Proving Temple's hypothesis for ¹Σg⁺, ³Σu⁺ and ¹Σu⁺ in B₂⁸⁺ at R = 0.6 bohr

Two electrons move in the continuum around fixed nuclei: B(1) and B(2) are a distance R apart, where R = 0.6. In atomic units Ĥ = h₁ + h₂ + 1/r₁₂, with h = −∇²/2 − 5/r_B(1) − 5/r_B(2). Energies omit the nuclear repulsion, 25/0.6 ≈ 41.667. The point group is D∞h, of whose rotations about the z axis only multiples of 45° are used to sort the states. In each of the sectors ¹Σg⁺ (totally symmetric), ³Σu⁺ (transforming like z) and ¹Σu⁺, the levels are E₀ ≤ E₁ ≤ …, with each multiplet counted once. How much repulsion must a bound on E₁ keep for Temple's inequality to bound E₀?

Bounds are rounded outwards (lower ones and ρ down, upper ones up). Gaps and widths come from the printed numbers, and the gaps are rounded up.

For a normalized ψ of K symmetrized correlated Gaussians, λ = ⟨Ĥ⟩ is an upper bound and r = (Ĥ − λ)ψ is the residual. If λ < ρ ≤ E₁, then (Ĥ − E₀)(Ĥ − ρ) ≥ 0, which gives Temple's E₀ ≥ λ − ‖r‖²/(ρ − λ). Even with half its kinetic energy, h is certified to stay above −36. So with T the electrons' kinetic energy and any s > 0, Ĥ + c ≥ (T + s)/2 for c = 72 + s/2. Dividing the product by Ĥ + c discounts the residual's short wavelengths, and gives the weighted bound E₀ ≥ λ − μ(ρ + c)/(ρ − λ) for a certified μ ≥ 2⟨r|(T + s)⁻¹|r⟩. Both norms are rounded up far enough to cover the rounding of λ.

The states of h below −2.36 are counted by the eigenvalues above 1 of its Birman–Schwinger kernel. Expanding that in 1300 Sturmians, with a bound on the rest, shows that eigenvalue number 31 is at most 0.969, so there are only 30: 6×σg + 4×σu + 4×πu + 2×πg + 2×δg + δu + φu. Gaussian orbitals |i⟩ approximate those, and 2×σg + σu + πg + πu more, marked °, allow for correlation. Bounds on their residuals prove h ≥ Σ eᵢ|i⟩⟨i| − 2.36(1 − P), where P projects on all 37. These are the main ones used below, with their radius about the centre of charge and their e:

orbital | √⟨r²⟩ | e
1σg | 0.388 | −22.774
1σu | 0.470 | −17.537
2σg | 1.01 | −7.973
2σu | 1.2 | −6.330
3σu | 2.3 | −3.385
4σu | 1.8 | −3.223
7σg° | 1.1 | −1.425
5σu° | 1.1 | −0.904

Without repulsion a configuration has its bare energy, the sum of its e. A state with an electron outside P is only known to lie above −22.774 − 2.36 = −25.134, a ceiling on every bound from these orbitals. Bazley's projection restores part of the repulsion: by Cauchy–Schwarz, 1/r₁₂ is at least the operator that is (Q r₁₂ Q)⁻¹ on a set Q of configurations and 0 elsewhere, so that replacement lowers every level. A bound is set either by an eigenvalue of the matrix inside Q or by something left outside. Q starts from the lowest two configurations. Each later step adds the lowest one outside if that holds the bound down, and otherwise the one that gains most at that step. The first few give a certificate: with their bare energies D on a diagonal and a rounded matrix M ≥ Q r₁₂ Q, completing squares in D + M⁻¹ − x leaves as many negative ones as there are eigenvalues below x. That is done with the exact M⁻¹ and shown rounded, without terms under 0.0005, and rounding M and x can leave it a little below the table's row for the same configurations. The conclusions use each table's last row, and not these short certificates. Each table also shows how far below λ the two bounds on E₀ fall with that ρ, rounded up.

¹Σg⁺ has 8·9/2 (σg⊗σg) + 5·6/2 (σu⊗σu) + 5·6/2 (πu⊗πu) + 3·4/2 (πg⊗πg) + 2·3/2 (δg⊗δg) + 1·2/2 (δu⊗δu) + 1·2/2 (φu⊗φu) = 77 configurations. With K = 128 (10 s), λ = −43.0082221, ‖r‖² = 3.88, s = 20, c = 82 and μ = 6.14×10⁻⁶.

added to Q | its bare energy | ρ set by | ρ | ρ − λ | Temple gap | weighted gap
nothing |  | (1σu)² | −35.08 | 7.9282221 | 0.490 | 0.0000364
(1σg)² | −22.774 − 22.774 = −45.548 | (1σu)² | −35.08 | 7.9282221 | 0.490 | 0.0000364
(1σu)² | −17.537 − 17.537 = −35.074 | Q's matrix | −33.23 | 9.7782221 | 0.397 | 0.0000307
1σu 2σu | −17.537 − 6.330 = −23.867 | Q's matrix | −33.19 | 9.8182221 | 0.396 | 0.0000306
1σu 5σu° | −17.537 − 0.904 = −18.441 | Q's matrix | −33.14 | 9.8682221 | 0.394 | 0.0000305
1σu 3σu | −17.537 − 3.385 = −20.922 | Q's matrix | −33.10 | 9.9082221 | 0.392 | 0.0000304
1σg 7σg° | −22.774 − 1.425 = −24.199 | Q's matrix | −33.07 | 9.9382221 | 0.391 | 0.0000303
all 77 |  | Q's matrix | −32.88 | 10.1282221 | 0.384 | 0.0000298

Dropping the repulsion already gives ρ > λ. For the first three, with x = −33.185:

rows of M | rows of M⁻¹, to four decimals | diagonal of D + M⁻¹ − x
0.500  −0.145  −0.012 | 2.1603  0.5460  0.0809 | −10.2027
−0.145  0.593  −0.130 | 0.5460  1.8654  0.2079 | −0.0236
−0.012  −0.130  1.198 | 0.0809  0.2079  0.8581 | 10.1761

The quadratic form is about −10.203(v₁ − 0.054v₂ − 0.008v₃)² + 10.177(v₃ + 0.021v₂)² + 0.0012v₂². Outside Q nothing is below 1σg 2σg at −30.747, so E₁ ≥ −33.185.

³Σu⁺ has 8·5 (σg⊗σu) + 5·3 (πu⊗πg) + 2·1 (δg⊗δu) = 57 configurations. With K = 128 (11 s), λ = −38.7077014, ‖r‖² = 3.39, s = 20, c = 82 and μ = 5.41×10⁻⁶.

added to Q | its bare energy | ρ set by | ρ | ρ − λ | Temple gap | weighted gap
nothing |  | 1σg 2σu | −29.104 | 9.6037014 | 0.353 | 0.0000298
1σg 1σu | −22.774 − 17.537 = −40.311 | 1σg 2σu | −29.104 | 9.6037014 | 0.353 | 0.0000298
1σg 2σu | −22.774 − 6.330 = −29.104 | Q's matrix | −28.258 | 10.4497014 | 0.325 | 0.0000279
1σg 3σu | −22.774 − 3.385 = −26.159 | Q's matrix | −28.231 | 10.4767014 | 0.324 | 0.0000278
1σg 5σu° | −22.774 − 0.904 = −23.678 | Q's matrix | −28.190 | 10.5177014 | 0.323 | 0.0000277
1σu 2σg | −17.537 − 7.973 = −25.510 | Q's matrix | −28.180 | 10.5277014 | 0.323 | 0.0000277
1σu 7σg° | −17.537 − 1.425 = −18.962 | Q's matrix | −28.173 | 10.5347014 | 0.322 | 0.0000277
all 57 |  | Q's matrix | −28.156 | 10.5517014 | 0.322 | 0.0000277

Dropping the repulsion already gives ρ > λ. For the first three, with x = −28.233:

rows of M | rows of M⁻¹, to four decimals | diagonal of D + M⁻¹ − x
0.697  −0.091  −0.039 | 1.4530  0.1214  0.0427 | −10.6250
−0.091  1.196  −0.303 | 0.1214  0.8767  0.1236 | 0.0057
−0.039  −0.303  2.187 | 0.0427  0.1236  0.4751 | 2.5491

The quadratic form is about −10.625(v₁ − 0.011v₂ − 0.004v₃)² + 2.549(v₃ + 0.049v₂)² + 0.0010v₂². Outside Q nothing is below 1σg 4σu at −25.997, so E₁ ≥ −28.233, against the table's −28.231.

¹Σu⁺ has 8·5 (σg⊗σu) + 5·3 (πu⊗πg) + 2·1 (δg⊗δu) = 57 configurations. With K = 128 (10 s), λ = −37.1092218, ‖r‖² = 3.56, s = 20, c = 82 and μ = 7.55×10⁻⁶.

added to Q | its bare energy | ρ set by | ρ | ρ − λ | Temple gap | weighted gap
nothing |  | 1σg 2σu | −29.104 | 8.0052218 | 0.445 | 0.0000499
1σg 1σu | −22.774 − 17.537 = −40.311 | 1σg 2σu | −29.104 | 8.0052218 | 0.445 | 0.0000499
1σg 2σu | −22.774 − 6.330 = −29.104 | Q's matrix | −28.237 | 8.8722218 | 0.402 | 0.0000458
1σg 5σu° | −22.774 − 0.904 = −23.678 | Q's matrix | −28.207 | 8.9022218 | 0.400 | 0.0000457
1σg 3σu | −22.774 − 3.385 = −26.159 | Q's matrix | −28.152 | 8.9572218 | 0.398 | 0.0000454
1σu 2σg | −17.537 − 7.973 = −25.510 | Q's matrix | −28.126 | 8.9832218 | 0.397 | 0.0000453
1σu 7σg° | −17.537 − 1.425 = −18.962 | Q's matrix | −28.119 | 8.9902218 | 0.396 | 0.0000453
all 57 |  | Q's matrix | −28.087 | 9.0222218 | 0.395 | 0.0000452

Dropping the repulsion already gives ρ > λ. For the first three, with x = −28.209:

rows of M | rows of M⁻¹, to four decimals | diagonal of D + M⁻¹ − x
0.408  −0.107  −0.076 | 2.5731  0.2728  0.2713 | −9.5289
−0.107  1.190  −0.182 | 0.2728  0.8960  0.2033 | 0.0010
−0.076  −0.182  0.904 | 0.2713  0.2033  1.1699 | 5.7009

The quadratic form is about −9.529(v₁ − 0.029v₂ − 0.028v₃)² + 5.709(v₃ + 0.037v₂)² + 0.0010v₂². Outside Q nothing is below 1σg 3σu at −26.159, so E₁ ≥ −28.209, against the table's −28.207.

Below, E₀ is enclosed by λ and the smallest gap. Separate Ritz calculations bound E₁ from above. The width of E₀'s enclosure is given relative to the ionization energy (the ion's ground energy, from a separate trial function, less this level's upper bound: −22.772 + 43.008 = 20.236 for ¹Σg⁺, −22.772 + 38.707 = 15.935 for ³Σu⁺, −22.772 + 37.109 = 14.337 for ¹Σu⁺).

sector | leading configurations of E₀ → E₁ (uncertified) | E₀ | width | E₁ | E₁ − E₀
¹Σg⁺ | (1σg)² (99%) → (1σu)² (98%) | [−43.0082519, −43.0082221] | 0.00015% | [−32.88, −32.650] | [10.128, 10.359]
³Σu⁺ | 1σg 1σu (over 99%) → 1σg 2σu (99%) | [−38.7077291, −38.7077014] | 0.00017% | [−28.156, −28.131] | [10.551, 10.577]
¹Σu⁺ | 1σg 1σu (99%) → 1σg 2σu (97%) | [−37.1092670, −37.1092218] | 0.00032% | [−28.087, −28.024] | [9.022, 9.086]

The second Ritz value of ψ's Gaussians, −27.909 in ³Σu⁺ and −27.894 in ¹Σu⁺, is above E₁ and would be a false ρ. The lowest triplet is ³Σu⁺, as the same methods give ³Πu ≥ −31.034, ³Σg⁺ ≥ −29.653, ³Πg ≥ −27.500 and at least −27.013 in every other sector.